Masses 1, 2, 10 and 10 with charges 3, 3, 1 and 1 in a 2D trap, at coupling 0.2

In the 2D continuum (ħ = 1), with no exchange symmetry imposed,
H = p₁²/2 + p₂²/4 + p₃²/20 + p₄²/20 + 3r₁²/2 + 3r₂²/2 + r₃²/2 + r₄²/2 + 1.8/r₁₂ + 0.6/r₁₃ + 0.6/r₁₄ + 0.6/r₂₃ + 0.6/r₂₄ + 0.2/r₃₄.
Bound the lowest energy E.

Final and intermediate bounds are rounded outwards (lower ones down, upper ones up), with their coefficients rounded in the safe direction. Gaps come from the printed bounds.

1. No repulsion. Dropping the positive repulsion leaves independent oscillators, so E ≥ (√3 + √6/2 + √10/10 + √10/10) ≥ 3.589.

2. Tangents. By convexity in r², g/r ≥ 3g/(2d) − gr²/(2d³):
d = 1.3: 1.8/r₁₂ ≥ 2.0769 − 0.820r₁₂²/2
d = 1.3: 0.6/r₁₃ ≥ 0.6923 − 0.274r₁₃²/2
d = 1.3: 0.6/r₁₄ ≥ 0.6923 − 0.274r₁₄²/2
d = 1.2: 0.6/r₂₃ ≥ 0.75 − 0.348r₂₃²/2
d = 1.2: 0.6/r₂₄ ≥ 0.75 − 0.348r₂₄²/2
d = 1.2: 0.2/r₃₄ ≥ 0.25 − 0.116r₃₄²/2
The potential is then at least 5.2115 + Σ Kᵢⱼrᵢ·rⱼ/2, with K = [1.632, 0.82, 0.274, 0.274; 0.82, 1.484, 0.348, 0.348; 0.274, 0.348, 0.262, 0.116; 0.274, 0.348, 0.116, 0.262].

3. A sum of squares. For symmetric B and the mass matrix M, Σ ‖(∇ⱼ + (Br)ⱼ)ψ‖²/(2mⱼ) ≥ 0 says that the kinetic energy plus r·BM⁻¹Br/2 is at least Σ Bᵢᵢ/mᵢ. B = [1.23, 0.4, 0.15, 0.15; 0.4, 1.6, 0.3, 0.3; 0.15, 0.3, 1.29, 0.18; 0.15, 0.3, 0.18, 1.29] leaves
K − BM⁻¹B = [0.0346, −0.001, 0.00745, 0.00745; −0.001, 0.026, 0.0039, 0.0039; 0.00745, 0.0039, 0.02485, 0.00206; 0.00745, 0.0039, 0.00206, 0.02485],
which is diagonally dominant, hence nonnegative. Dropping it, E ≥ 5.2115 + (1.23 + 1.6/2 + 1.29/10 + 1.29/10) ≥ 7.499.

4. A Gaussian trial state. In exp(−r·Cr/20), ⟨pᵢ²⟩ = Cᵢᵢ/10, and each Cartesian component has the covariance 5C⁻¹. A component of rᵢⱼ has the variance σ² = 5(C⁻¹ᵢᵢ + C⁻¹ⱼⱼ − 2C⁻¹ᵢⱼ), and ⟨1/rᵢⱼ⟩ = √(π/2)/σ. Take C = [12, 5, 2, 2; 5, 15, 3, 3; 2, 3, 11, 1; 2, 3, 1, 11], whose leading minors are 12, 155, 1597, 16440, with C⁻¹ = [1620, −480, −150, −150; −480, 1360, −260, −260; −150, −260, 1597, −47; −150, −260, −47, 1597]/16440.
Kinetic energy: 0.05(12 + 15/2 + 11/10 + 11/10) = 1.085
Trap: 5(3·1620 + 3·1360 + 1597 + 1597)/16440 ≤ 3.6904
Repulsion: √(1644π)·(1.8/√3940 + 0.6/√3517 + 0.6/√3517 + 0.6/√3477 + 0.6/√3477 + 0.2/√3288) ≤ 5.2283
So E ≤ 1.085 + 3.6904 + 5.2283 ≤ 10.004.

Result: 7.499 ≤ E ≤ 10.004. The gap is 39.0% of the trial energy's rise above step 1, 6.415.

Second case. With no exchange symmetry imposed,
H = p₁²/2 + p₂²/4 + p₃²/20 + p₄²/20 + 3r₁²/2 + 3r₂²/2 + r₃²/2 + r₄²/2 + 4.5/r₁₂ + 1.5/r₁₃ + 1.5/r₁₄ + 1.5/r₂₃ + 1.5/r₂₄ + 0.5/r₃₄.

1. No repulsion. Dropping the positive repulsion leaves independent oscillators, so E ≥ (√3 + √6/2 + √10/10 + √10/10) ≥ 3.58.

2. Tangents. By convexity in r², g/r ≥ 3g/(2d) − gr²/(2d³):
d = 1.66: 4.5/r₁₂ ≥ 4.066 − 0.984r₁₂²/2
d = 1.6: 1.5/r₁₃ ≥ 1.406 − 0.367r₁₃²/2
d = 1.7: 1.5/r₁₄ ≥ 1.323 − 0.306r₁₄²/2
d = 4: 1.5/r₂₃ ≥ 0.562 − 0.024r₂₃²/2
d = 1.64: 1.5/r₂₄ ≥ 1.371 − 0.341r₂₄²/2
d = 2: 0.5/r₃₄ ≥ 0.375 − 0.063r₃₄²/2
The potential is then at least 9.103 + Σ Kᵢⱼrᵢ·rⱼ/2, with K = [1.343, 0.984, 0.367, 0.306; 0.984, 1.651, 0.024, 0.341; 0.367, 0.024, 0.546, 0.063; 0.306, 0.341, 0.063, 0.29].

3. A sum of squares. B = [1.08, 0.52, 0.31, 0.2; 0.52, 1.64, −0.13, 0.25; 0.31, −0.13, 2.03, 0.05; 0.2, 0.25, 0.05, 1.39] leaves
K − BM⁻¹B = [0.02779, −0.00497, 0.00207, −0.00435; −0.00497, 0.02786, −0.00546, −0.0021; 0.00207, −0.00546, 0.02911, 0.00015; −0.00435, −0.0021, 0.00015, 0.02529],
which is diagonally dominant, hence nonnegative. Dropping it, E ≥ 9.103 + (1.08 + 1.64/2 + 2.03/10 + 1.39/10) ≥ 11.34.

4. A Gaussian trial state. Take C = [10, 7, 1, 2; 7, 13, 0, 3; 1, 0, 28, 2; 2, 3, 2, 11], whose leading minors are 10, 81, 2255, 22886, with C⁻¹ = [3700, −1966, −124, −114; −1966, 2925, 103, −459; −124, 103, 833, −157; −114, −459, −157, 2255]/22886.
Kinetic energy: 0.05(10 + 13/2 + 28/10 + 11/10) = 1.02
Trap: 5(3·3700 + 3·2925 + 833 + 2255)/22886 ≤ 5.017
Repulsion: √(2288.6π)·(4.5/√10557 + 1.5/√4781 + 1.5/√6183 + 1.5/√3552 + 1.5/√6098 + 0.5/√3402) ≤ 11.661
So E ≤ 1.02 + 5.017 + 11.661 ≤ 17.70.

Result: 11.34 ≤ E ≤ 17.70. The gap is 45.0% of the trial energy's rise above step 1, 14.12.